Moment hierarchy for the spin-1/2 Heisenberg model on the frustrated bilayer square lattice, J = (−0.4, 0.5, 1)

Spins 1/2 sit on the infinite frustrated bilayer square lattice. Its 2D cell has two sites (A1, A2), and A1(1,0) is A1 shifted by (1,0) cells. Each cell's nine bonds form three symmetry classes:
class 1, J₁ = −0.4: A1–A1(1,0), A1–A1(0,1), A2–A2(1,0), A2–A2(0,1) (in a layer, making separate nets)
class 2, J₂ = 0.5: A1–A2 (rungs, making dimers)
class 3, J₃ = 1: A1–A2(1,0), A1–A2(−1,0), A1–A2(0,1), A1–A2(0,−1) (diagonals between the layers, making separate nets)
H = Σ J Sᵢ·Sⱼ counts each bond once, with ħ = 1. Bound the ground-state energy per site, e.

Bounds and proved ranges are rounded outwards (lower ends down, upper ends up), and a tiny safety margin can shift even round values. Gaps and percentages come from the printed numbers.

Let c₁, c₂, c₃ be the means of ⟨S·S⟩ over each class. Then e = −0.8 c₁ + 0.25 c₂ + 2c₃. Adding angular momenta shows −c₁ ≥ −1/4 on a bond, 4c₃ ≥ −3/2 on a four-arm star (A1, A2(1,0), A2(−1,0), A2(0,1), A2(0,−1)) and c₂ + 4c₃ ≥ −7/4 on a five-arm star (A1, A2, A2(1,0), A2(−1,0), A2(0,1), A2(0,−1)). Multiplying by 0.8, 0.25 and 0.25 and summing gives e ≥ −1.0125.

Any state bounds e from above. These repeat a unit along the given cell vectors, perhaps with commuting or disjoint gates on top, so that interval arithmetic can evaluate them on the infinite lattice.
optimized unit | repeated by | e ≤
two unentangled spins | (1,0) (0,1) | −0.7625 + 10⁻⁶
two spins with 9 commuting gates exp(−iθSᶻSᶻ), one a bond, in local axes | (1,0) (0,1) | −0.8660
one 16-site cluster | (3,−2) (1,2) | −0.8355
one 16-site cluster joined by three 4-site gates | (3,−2) (1,2) | −0.8595

The matrix ⟨P†Q⟩ over any list of operators is positive semidefinite in every state. A ground state averaged over symmetries keeps its energy, so entries can be equated under translations and 16 point operations, and many vanish or coincide by spin symmetries and time reversal. Optimizing over the remaining entries, or moments, is a semidefinite program, whose dual certificate is verified in interval arithmetic. The list is centred on A1, with 1 included, and reach is the sum of an operator's sites' distances from the centre, in bonds. For example, with A1, A1(1,0), A2 as sites 0 to 2, the matrix's real part, summed over components, includes
P \ Q | S₀ | S₁ | S₂ | iS₀×S₁ | iS₀×S₂
S₀ | 3/4 | c₁ | c₂ | −c₁ | −c₂
S₁ | c₁ | 3/4 | c₃ | c₁ | 0
S₂ | c₂ | c₃ | 3/4 | 0 | c₂
iS₀×S₁ | −c₁ | c₁ | 0 | 3/8 − (1/2)c₁ | (1/2)c₃
iS₀×S₂ | −c₂ | 0 | c₂ | (1/2)c₃ | 3/8 − (1/2)c₂

rung | operators added (how many) | moments | e ≥ | relative gap to −0.8660 | uncertified c₁, c₂, c₃ | seconds
1 | Sᵢ to reach 1 (10) | 7 | −2.2876 | 164% | 0.75, −0.75, −0.75 | <0.1
2 | Sᵢ to reach 3 (50) | 31 | −2.2876 | 164% | 0.75, −0.75, −0.75 | <0.1
3 | Sᵢ·Sⱼ on bonds to reach 6 (169) | 258 | −1.0104 | 17% | 0.10, −0.12, −0.45 | 0.7
4 | Sᵢ×Sⱼ on bonds to reach 4 (77) | 430 | −0.9290 | 7.3% | 0.23, −0.30, −0.34 | 1
5 | rank-2 SᵢSⱼ on bonds to reach 4 (77) | 430 | −0.9290 | 7.3% | 0.23, −0.30, −0.34 | 1
6 | products of spins two steps apart to reach 2 (120) | 964 | −0.9118 | 5.3% | 0.23, −0.29, −0.33 | 3
7 | three-spin products to reach 2 (144) | 1074 | −0.9089 | 5.0% | 0.22, −0.29, −0.33 | 5
8 | Sᵢ to reach 6 (170); Sᵢ·Sⱼ on bonds to reach 8 (297); Sᵢ×Sⱼ on bonds to reach 6 (169); rank-2 SᵢSⱼ on bonds to reach 10 (461); products of spins two steps apart to reach 3 (168) | 5407 | −0.8988 | 3.8% | 0.22, −0.29, −0.32 | 130
Rank 2 is the symmetric traceless part of the tensor product, and pairs two steps apart get all three products. Three-spin products live on connected triples, as Sᵢ(Sⱼ·Sₖ) and Sᵢ·(Sⱼ×Sₖ). The levels of a four-arm star require 4c₃ ≥ −1.5, but rungs 1, 2 and 3 have −3.00, −3.00 and −1.80. Rung 4 has −1.36.

Starting from rung 7's −0.9089, each group of operators is either dropped or extended by one shell, and the extensions' gains were used to choose rung 8:
operators | e ≥ if dropped | next reach (how many) | moments | e ≥ if extended
Sᵢ | −0.9185 | 4 (82) | 1458 | −0.9050
Sᵢ·Sⱼ on bonds | −0.9094 | 7 (281) | 1380 | −0.9088
Sᵢ×Sⱼ on bonds | −0.9150 | 5 (157) | 1530 | −0.9048
rank-2 SᵢSⱼ on bonds | −0.9089 | 5 (157) | 1530 | −0.9089
products of spins two steps apart | −0.9162 | 3 (168) | 1095 | −0.9086
three-spin products | −0.9118 | not run | – | –
Dropping Sᵢ costs most, 0.0096 or 22% of that rung's gap. Of the extensions that were run, that of Sᵢ×Sⱼ on bonds gains most, 0.0041 or 9.6% of that rung's gap. Adding Sᵢ·Sⱼ on bonds gained 1.2772 at first, but only 0.0005 of that is lost by dropping them now.

Rung 8 raises the −1.0125 worked out above to −0.8988, with a separate certificate that isn't printed. So −0.8988 ≤ e ≤ −0.8660, which is 0.1035 to 0.1363 below the unentangled state's −0.7625. Quantum Monte Carlo on 968 sites at temperature 1/40 gives an uncertified −0.8851 ± 0.0002, 42% of the way from the lower bound to the upper. Minimizing and maximizing a mean under rung 7 and e ≤ −0.8660 bounds it too.
symmetry-averaged mean | rung 8, uncertified | best trial state | proved range
c₁ | 0.222 | 0.224 | ≥ 0.157
c₂ | −0.290 | −0.277 | −0.423 to −0.156
c₃ | −0.324 | −0.309 | −0.347 to −0.288
S·S on A1–A1(1,1) (2 steps) | 0.225 | not run | ≥ 0.167
S·S on A1–A2(1,1) (2 steps) | −0.223 | not run | −0.295 to −0.134
S·S on A1–A1(2,1) (3 steps) | 0.202 | not run | ≥ 0.098
S·S on A1–A2(2,1) (3 steps) | −0.211 | not run | not run
S·S on A1–A1(2,2) (4 steps) | 0.206 | not run | not run

At other values of the spin S, rung 7 and a state with commuting gates, its repeating unit and angles chosen afresh for each row, give these bounds, beside the rung's uncertified means, all divided by S²:
S | e/S² ≥ | e/S² ≤ | relative gap | c₁ | c₂ | c₃ | S·S on A1–A1(1,1)
1 | −3.3269 | −3.2474 | 2.4% | 0.95 | −1.09 | −1.15 | 0.96
3/2 | −3.2308 | −3.1795 | 1.6% | 0.97 | −1.06 | −1.10 | 0.97
2 | −3.1842 | −3.1463 | 1.2% | 0.98 | −1.04 | −1.07 | 0.98
5/2 | −3.1567 | −3.1267 | 0.96% | 0.98 | −1.04 | −1.06 | 0.98
3 | −3.1386 | −3.1137 | 0.80% | 0.99 | −1.03 | −1.05 | 0.99